The best order of 6 unequal ions in a linear harmonic trap

6 classical particles move on the x axis: 1 of kind A (charge q = 1, trap energy 0.5x²), 1 of kind B (charge q = 2, trap energy x²), 2 of kind C (charge q = 3, trap energy 1.5x²) and 2 of kind D (charge q = 6, trap energy 3x²). A pair at distance r adds qq′/r. Find the order in the ground state, and enclose its energy E₀.

Bounds, including the cost of other orders, are rounded outwards (lower ones down, upper ones up), and the closest rival's energy down and its slack up. Percentages come from the printed bounds.

Clusters first. Write each trap energy as kx²/2. The k total 21, so Lagrange's identity bounds the trap energy below by Σ_pairs kk′r²/42, and each pair can be minimized alone.
pair | number | energy | best r | minimum
AB | 1 | (1/21)r² + 2/r | 2.759 | 1.0874
AC | 2 | (1/14)r² + 3/r | 2.759 | 1.6311
AD | 2 | (1/7)r² + 6/r | 2.759 | 3.2621
BC | 2 | (1/7)r² + 6/r | 2.759 | 3.2621
BD | 2 | (2/7)r² + 12/r | 2.759 | 6.5243
CC | 1 | (3/14)r² + 9/r | 2.759 | 4.8932
CD | 4 | (3/7)r² + 18/r | 2.759 | 9.7864
DD | 1 | (6/7)r² + 36/r | 2.759 | 19.5728
So E₀ ≥ 94.05. The sum of a triple's three such pair energies has the minimum (certified as below) ACB 6.474 (×2), ADB 11.457 (×2), ACC 8.834 (×1), ADC 15.506 (×4), ADD 27.535 (×1), BCC 12.647 (×1), BDC 21.127 (×4), BDD 35.334 (×1), CDC 26.675 (×2), CDD 43.010 (×2). Each pair lies in 4 triples, and dividing the total by 4 gives E₀ ≥ 101.52. The 15 clusters of 4, divided by 6, give 107.90. The 6 clusters of 5, divided by 4, give 113.31.

In a fixed order each pair energy is convex in x′ − x, so it lies above its tangent at trial positions, a constant force qq′/r². The particles then decouple. With G the net force on one from the others, minimizing kx²/2 − Gx gives E ≥ E_trial − Σ (kx − G)²/(2k) for that whole order. Take ACDDCB at −3.67, −2.54, −1.02, 0.7, 2.16, 3.36. For each later particle, a row gives the distance, the pair energy and the force on that particle.
A₁ | 1.13, 2.654867, 2.3494 | 2.65, 2.264151, 0.8544 | 4.37, 1.372998, 0.3142 | 5.83, 0.51458, 0.0883 | 7.03, 0.284495, 0.0405
C₂ | 1.52, 11.842105, 7.7909 | 3.24, 5.555556, 1.7147 | 4.7, 1.914894, 0.4074 | 5.9, 1.016949, 0.1724
D₃ | 1.72, 20.930233, 12.1687 | 3.18, 5.660377, 1.78 | 4.38, 2.739726, 0.6255
D₄ | 1.46, 12.328767, 8.4444 | 2.66, 4.511278, 1.696
C₅ | 1.2, 5, 4.1667
particle | G | kx | slack
A₁ | −3.6468 | −3.67 | 0.000269
C₂ | −7.736 | −7.62 | 0.00224
D₃ | −5.9289 | −6.12 | 0.00304
D₄ | 4.0572 | 4.2 | 0.00170
C₅ | 6.5534 | 6.48 | 0.000898
B₆ | 6.7011 | 6.72 | 8.93×10⁻⁵
The rows' pair energies sum to 7.091091 + 20.329504 + 29.330336 + 16.840045 + 5, and the trap adds 39.291050. The minimum for ACDDCB is therefore in [117.8737, 117.8821].

trial for ACDDCB | lower | upper | gap/E₀
equal spacing 1.4 from −3.7, matched to the equilibrium | 107 | 120 | 11%
equilibrium rounded to 0.1 | 117.66 | 117.92 | 0.22%
equilibrium rounded to 0.01 | 117.8737 | 117.8821 | 0.0071%
equilibrium rounded to 0.001 | 117.881153 | 117.881190 | 3.1×10⁻⁵%
Measured from the final upper bound, the cluster bounds leave 20%, 14%, 8.5% and 3.9%.

The closest rival, ABDDCC, taken at −3.71, −2.74, −1.32, 0.4, 1.82, 3.09, has the unbalanced forces 0.016, −0.028, 0.002, −0.073, 0.099, −0.036, so it can't go below its energy less its slack, 118.219 − 0.003 = 118.216. Certifying all 90 orders (up to reflection) at their equilibria, in interval arithmetic, took 0.1 s. The table has the lowest 14 and the highest two.
rank | order | spacings | E, at least
1 | ACDDCB | 1.12, 1.53, 1.71, 1.46, 1.20 | 117.881185
2 | ABDDCC | 0.97, 1.42, 1.72, 1.42, 1.27 | 118.218
3 | ACDDBC | 1.12, 1.53, 1.71, 1.30, 1.12 | 118.275
4 | ABCDDC | 0.94, 1.08, 1.41, 1.72, 1.64 | 118.326
5 | ACCDDB | 1.10, 1.18, 1.39, 1.74, 1.57 | 118.360
6 | BCDDAC | 1.20, 1.46, 1.71, 1.14, 0.94 | 118.434
7 | BADDCC | 0.86, 1.19, 1.72, 1.42, 1.27 | 118.482
8 | ACBDDC | 1.10, 1.03, 1.25, 1.72, 1.63 | 118.560
9 | ACDCDB | 1.12, 1.51, 1.37, 1.39, 1.55 | 118.564
10 | BACDDC | 0.82, 0.87, 1.40, 1.72, 1.63 | 118.649
11 | ABDCDC | 0.96, 1.41, 1.37, 1.38, 1.62 | 118.693
12 | ACDBDC | 1.12, 1.51, 1.22, 1.23, 1.62 | 118.807
13 | BCADDC | 1.17, 0.83, 1.06, 1.72, 1.63 | 118.829
14 | CADDBC | 0.94, 1.14, 1.70, 1.30, 1.12 | 118.830
89 | DBACCD | 1.24, 0.63, 0.71, 1.02, 1.41 | 123.54
90 | DCABCD | 1.40, 0.72, 0.60, 0.88, 1.40 | 123.73
The first equilibrium's energy is at most 117.881186. So 117.881185 ≤ E₀ ≤ 117.881186, and the ground state is ACDDCB. Any inequivalent order costs at least 0.33 more, about 0.28% of E₀.